CN¹²⁺ at a bond length of 1, 4pσ state: a lower bound for an excited state, by cutting at its nodes

An electron moves around two fixed nuclei on the z axis: A, of charge 7, at z = −0.5, and B, of charge 6, at z = 0.5. Its distances are a from A and b from B. In atomic units, without the constant Coulomb energy between A and B,
  H = −∇²/2 + V, with V = −7/a − 6/b.
Use the prolate spheroidal coordinates λ = a + b and μ = a − b, and let p = λ² − μ², so that λ ≥ 1, −1 ≤ μ ≤ 1 and V = 2μ/p − 26λ/p. The eigenfunctions with angular momentum 0 about the axis can be taken to be a function of λ times a function of μ. E is the energy of the one with two nodes in λ and one node in μ, named here by its united-atom limit. Numerically, E ≈ −5.04082 (computed). The task is to prove E ≥ −5.05 without a basis set.

On functions of λ and μ, 0.5p(H + 5.05) acts as the sum of
  L = −(λ² − 1)∂²/∂λ² − 2λ∂/∂λ + 2.525λ² − 13λ and
  M = −(1 − μ²)∂²/∂μ² + 2μ∂/∂μ + μ − 2.525μ².
Let F be L's eigenvalue with two nodes, and G be M's with one node. If −5.05 is replaced by a higher energy, F + G falls, because p > 0, and it vanishes at E. So the claim is that F + G ≥ 0. Numerically F ≈ −0.6186 and G ≈ 0.6495, so the two lower bounds can afford to lose 0.0309 between them.

To bound an eigenvalue with n nodes, cut the range at any n points. Vanishing there is n conditions, so by the min–max principle the eigenvalue is at least the lowest of the pieces' own lowest eigenvalues, for functions that vanish at the cuts. Nothing is lost if the cuts are at the true nodes. By Barta's inequality, a piece's lowest eigenvalue is at least the infimum of w = Lφ/φ, or Mφ/φ, for any smooth φ that is positive inside it. Take φ to be exp(−S) times a factor that vanishes at the cuts, with separate coefficients in S on each piece. Each round works on one variable, and first tries moving its cuts, if any are free to move. If there are none, or that wins back too little of the loss, it adds a term instead. The terms to try are drawn at random from a short list, with some constants sized from the computed mean of λ on its outermost piece. They are judged by the total over the pieces, since moving the cuts can share out a gain. Optimized values are only computed. The losses come from the printed numbers, as does the final percentage, which is rounded up.

A hydrogen-like 4p orbital with this energy has its radial nodes at r ≈ 0.435 and 1.14. At that distance from the axis in the midplane, λ = √(1 + 4r²), so first cut at λ = 1.3 and 2.5.
On 1 ≤ λ ≤ 1.3, with φ = (1.3 − λ) exp(−αλ),
  w = −α²(λ² − 1) + (2α − 13)λ + 2.525λ² − 2α(λ² − 1)/(1.3 − λ) + 2λ/(1.3 − λ).
The best choice is α ≈ 1.65, for which inf w ≈ −0.7.
On 1.3 ≤ λ ≤ 2.5, with φ = (2.5 − λ)(λ − 1.3) exp(−αλ),
  w = −α²(λ² − 1) + (2α − 13)λ + 2.525λ² − (2 + 7.6λ − 6λ²)/((2.5 − λ)(λ − 1.3)) + 2α(3.8 − 2λ)(λ² − 1)/((2.5 − λ)(λ − 1.3)).
The best choice is α ≈ 1.20, for which inf w ≈ −0.3.
On λ ≥ 2.5, with φ = (λ − 2.5) exp(−αλ),
  w = −α²(λ² − 1) + (2α − 13)λ + 2.525λ² + 2α(λ² − 1)/(λ − 2.5) − 2λ/(λ − 2.5).
The best choice is α ≈ 0.998, for which inf w ≈ −4.0.

First cut μ at the node of the united atom's spherical harmonic, μ = 0.
On −1 ≤ μ ≤ 0, with φ = −μ exp(−αμ),
  w = 2α(1 − μ²)/μ + 2 − α²(1 − μ²) + (1 − 2α)μ − 2.525μ².
The best choice is α ≈ 0.000, for which inf w ≈ −1.52.
On 0 ≤ μ ≤ 1, with φ = μ exp(−αμ),
  w = 2α(1 − μ²)/μ + 2 − α²(1 − μ²) + (1 − 2α)μ − 2.525μ².
The best choice is α ≈ 0.000, for which inf w ≈ 0.48.

Round 1. The bounds lose 3.4 on F and 2.2 on G, so work on F. The lowest piece is λ ≥ 2.5. A piece's level rises as it shrinks, so adjust the cuts numerically, towards equal bounds. Rounded, the new cuts are at λ = 1.34 and 2.69, and inf w on the pieces is −1.87, −1.77 and −1.85.

Round 2. The bounds lose 1.3 on F and 2.2 on G, so work on G. The lowest piece is −1 ≤ μ ≤ 0. A piece's level rises as it shrinks, so adjust the cut numerically, towards equal bounds. Rounded, the new cut is at μ = −0.24, and inf w on the pieces is −0.38 and −0.42.

Round 3. The bounds lose 1.3 on F and 1.1 on G, so work on F. An attempt to move the cuts gains little. The piece whose bound is furthest below its own computed level is λ ≥ 2.69, where the best S is about λ, for which w is 55.6, 5.1, −1.7, 6.6 and 63.6 at λ = 2.8, 3.2, 3.9, 5.9 and 9.8. Try another term in S:
  term | inf w on each piece
  λ³ | −1.73, −1.53, −1.85
  1/(1 + λ) | −1.74, −1.35, 1.11
  λ² | −1.73, −1.48, −1.85
  ln(λ) | −1.74, −1.35, 0.48
On the unbounded piece, λ² or λ³ would send w to −∞, so neither is ever used there, and the last entry in such a row is just the old bound.
Keep 1/(1 + λ), which has the highest total, so that S = αλ + β/(1 + λ).

Round 4. The bounds lose 1.1 on F and 1.1 on G, so work on F. The lowest piece is 1 ≤ λ ≤ 1.34. A piece's level rises as it shrinks, so adjust the cuts numerically, towards equal bounds. Rounded, the new cuts are at λ = 1.304 and 2.557, and inf w on the pieces is −0.674, −0.681 and −0.674.

Round 5. The bounds lose 0.062 on F and 1.1 on G, so work on G. An attempt to move the cut gains little. The piece whose bound is furthest below its own computed level is −0.24 ≤ μ ≤ 1, where the best S is about 0.26μ, for which w is 2.2, 2.1, 1.7, 0.8 and 0.0 at μ = −0.2, 0.1, 0.4, 0.7 and 0.9. Try another term in S:
  term | inf w on each piece
  1/(2 − μ) | 0.33, 0.51
  ln(2 + μ) | 0.26, 0.71
  μ³ | 0.26, 0.46
Keep ln(2 + μ), which has the highest total, so that S = αμ + β ln(2 + μ).

Round 6. The bounds lose 0.062 on F and 0.39 on G, so work on G. The lowest piece is −1 ≤ μ ≤ −0.24. A piece's level rises as it shrinks, so adjust the cut numerically, towards equal bounds. Rounded, the new cut is at μ = −0.31, and inf w on the pieces is 0.596 and 0.597.

Round 7. The bounds lose 0.062 on F and 0.054 on G, so work on F. An attempt to move the cuts gains little. The piece whose bound is furthest below its own computed level is λ ≥ 2.557, where the best S is about 1.44613λ + 11.32/(1 + λ), for which w is 19.646, −0.244, −0.650, −0.674 and 2.767 at λ = 2.6, 3, 3.8, 5.8 and 9.7. Try another term in S:
  term | inf w on each piece
  ln(λ) | −0.663, −0.654, −0.640
  λ² | −0.661, −0.647, −0.674
  λ³ | −0.661, −0.650, −0.674
  1/(5 + λ) | −0.662, −0.643, −0.633
  ln(1 + λ) | −0.662, −0.643, −0.635
Keep 1/(5 + λ), which has the highest total, so that S = αλ + β/(1 + λ) + γ/(5 + λ).

Round 8. The bounds lose 0.043 on F and 0.054 on G, so work on G. An attempt to move the cut gains little. The piece whose bound is furthest below its own computed level is −1 ≤ μ ≤ −0.31, where the best S is about −0.1186μ + 0.78 ln(2 + μ), for which w is 0.651, 0.616, 0.762, 0.984 and 1.164 at μ = −0.97, −0.81, −0.66, −0.5 and −0.37. Try another term in S:
  term | inf w on each piece
  1/(2 + μ) | 0.6488, 0.6403
  ln(1 + μ²) | 0.6538, 0.6372
  μ³ | 0.6064, 0.6375
  μ⁴ | 0.6552, 0.6301
Keep ln(1 + μ²), which has the highest total, so that S = αμ + β ln(2 + μ) + γ ln(1 + μ²).

Round 9. The bounds lose 0.043 on F and 0.012 on G, so work on F. The lowest piece is 1 ≤ λ ≤ 1.304. A piece's level rises as it shrinks, so adjust the cuts numerically, towards equal bounds. Rounded, the new cuts are at λ = 1.3035 and 2.556, and inf w on the pieces is −0.6452, −0.6472 and −0.6463.

Round 10. The bounds lose 0.029 on F and 0.012 on G, so work on F. An attempt to move the cuts gains little. The piece whose bound is furthest below its own computed level is λ ≥ 2.556, where the best S is about 1.3608λ + 14.2/(1 + λ) − 16/(5 + λ), for which w is 11.239, −0.519, −0.606, −0.427 and 9.622 at λ = 2.6, 3, 3.8, 5.8 and 9.7. Try another term in S:
  term | inf w on each piece
  ln(5 + λ) | −0.6444, −0.6462, −0.6346
  1/λ | −0.6445, −0.6462, −0.5802
  λ² | −0.6444, −0.6462, −0.6463
  λ³ | −0.6444, −0.6462, −0.6463
Keep 1/λ, which has the highest total, so that S = αλ + β/(1 + λ) + γ/(5 + λ) + δ/λ.

Round 11. The bounds lose 0.028 on F and 0.012 on G, so work on F. The lowest piece is 1.3035 ≤ λ ≤ 2.556. A piece's level rises as it shrinks, so adjust the cuts numerically, towards equal bounds. Rounded, the new cuts are at λ = 1.30282 and 2.55284, and inf w on the pieces is −0.6220, −0.6223 and −0.6221.

The bounds are now about −0.6223 and 0.6372, whose sum is safely positive. So it is enough to prove F ≥ −0.63 and G ≥ 0.63. On each piece, try subsets of the terms, and keep the fewest that leave room for rounding. Round their coefficients one at a time, optimizing the rest again. With these rounded coefficients, each piece's inequality is one for a polynomial on an interval, and is proved by Bernstein subdivision:
  1 ≤ λ ≤ 1.30282: φ = (1.30282 − λ) exp(−S) with S = 6.03λ − 4.6/(1 + λ) + 200/(5 + λ) gives w ≥ −0.63
  1.30282 ≤ λ ≤ 2.55284: φ = (2.55284 − λ)(λ − 1.30282) exp(−S) with S = 1.546λ + 0.93/(1 + λ) + 12/(5 + λ) gives w ≥ −0.63
  λ ≥ 2.55284: φ = (λ − 2.55284) exp(−S) with S = 1.5364λ − 12.14/(1 + λ) + 40/(5 + λ) + 8.6/λ gives w ≥ −0.63
  −1 ≤ μ ≤ −0.31: φ = (−0.31 − μ) exp(−S) with S = −0.17μ + 0.4 ln(2 + μ) − 0.4 ln(1 + μ²) gives w ≥ 0.63
  −0.31 ≤ μ ≤ 1: φ = (0.31 + μ) exp(−S) with S = −1.9μ + 4.3 ln(2 + μ) + 0.15 ln(1 + μ²) gives w ≥ 0.63
Hence F + G ≥ 0, and E ≥ −5.05, which is within 0.19% of the computed E.